The spin of five strongly repelling electrons on a six-site cluster with 12 bonds

The six sites have one orbital each, and the 12 bonds are 1–2–3–4, 1–3, 1–4, 1–5, 1–6, 2–4, 2–5, 2–6, 3–5 and 3–6. The Hamiltonian is H = −t Σ hᵢⱼ + U Σ nᵢ↑nᵢ↓, where hᵢⱼ = Σσ (c†ᵢσ cⱼσ + h.c.) hops along a bond. Here t = −1, so energies are in units of |t|.

This finite Hubbard model holds five electrons, and E(S) is its lowest energy with total spin S. Which spin does the ground state have at large U, and from which U on can that be proved?

Each U that suffices for the proof is rounded up, and any U up to which a trial state wins is rounded down. Ratios come from the printed numbers.

The one-electron levels are −2.1623, −1 (twice), 0 (twice) and 4.1623. The fully polarized state fills the lowest five, for an energy of −4.1623 at any U. There is one hole, and the product of the matrix elements −t is positive around every loop, so Nagaoka's theorem puts that state among the lowest at U = ∞. Let T be the hopping, P project on states with no doubly occupied site, and Q = 1 − P. At U = ∞ only PTP is left.

S | multiplets in P | in Q | lowest of T | lowest of PTP
1/2 | 30 | 180 | −7.3246 | −3.2361
3/2 | 24 | 60 | −6.3246 | −3.8284
5/2 | 6 | 0 | −4.1623 | −4.1623

The sextet wins at U = ∞, and since that state feels no repulsion, its energy E* ≈ −4.1623 is an upper bound at every U. For another spin, let γ be the height of PTP above E*, and κ the depth of T below E*, so that Q(H − E*)Q ≥ U − κ. With B = QTP, the Schur complement shows that this spin lies above E* once U > κ + ‖B(PTP − E*)⁻¹B†‖, and more crudely once U > κ + ‖B‖²/γ. For S = 3/2 the crude value is about 2.1623 + 17.00/0.3339. Keeping all of QHQ gives the exact U at which the spin passes E*. Each value is rounded up and verified (0.05 s in all), and covers every larger U.

S | κ | γ | ‖B‖² | U that suffices: crude | with the resolvent | with all of QHQ
1/2 | 3.1623 | 0.9262 | 23.00 | 28.0 | 14.2 | 8.33
3/2 | 2.1623 | 0.3339 | 17.00 | 53.1 | 17.5 | 13.6

So the ground state is a sextet for every U ≥ 13.6. The crude test asks for 3.9 times that, and the resolvent for 1.29 times. A trial state with S = 3/2 beats E* at U = 13.5 and below. Uncertified values of E(S) − E*, for the spins that depend on U, are:

U | S = 1/2 | S = 3/2
0.5 | −2.581 | −1.863
1 | −2.031 | −1.596
2 | −1.187 | −1.166
5 | −0.416 | −0.482
10 | 0.129 | −0.110
20 | 0.496 | 0.104
50 | 0.747 | 0.240

Other electron numbers N < 6 go the same way.

N | E* | other S | κ | γ | ‖B‖² | U with the resolvent | with all of QHQ
2 | −3.5468 (S = 0) | 1 | −0.3845 | 0.3845 | 0.00 | 0 | 0
3 | −4.4030 (S = 1/2) | 3/2 | −0.2407 | 0.2407 | 0.00 | 0 | 0
4 | −4.1623 (S = 2) | 0 | 2.1623 | 0.5139 | 21.31 | 10.5 | 6.39
4 | the same | 1 | 2.1623 | 0.1623 | 20.00 | 52.2 | 47.9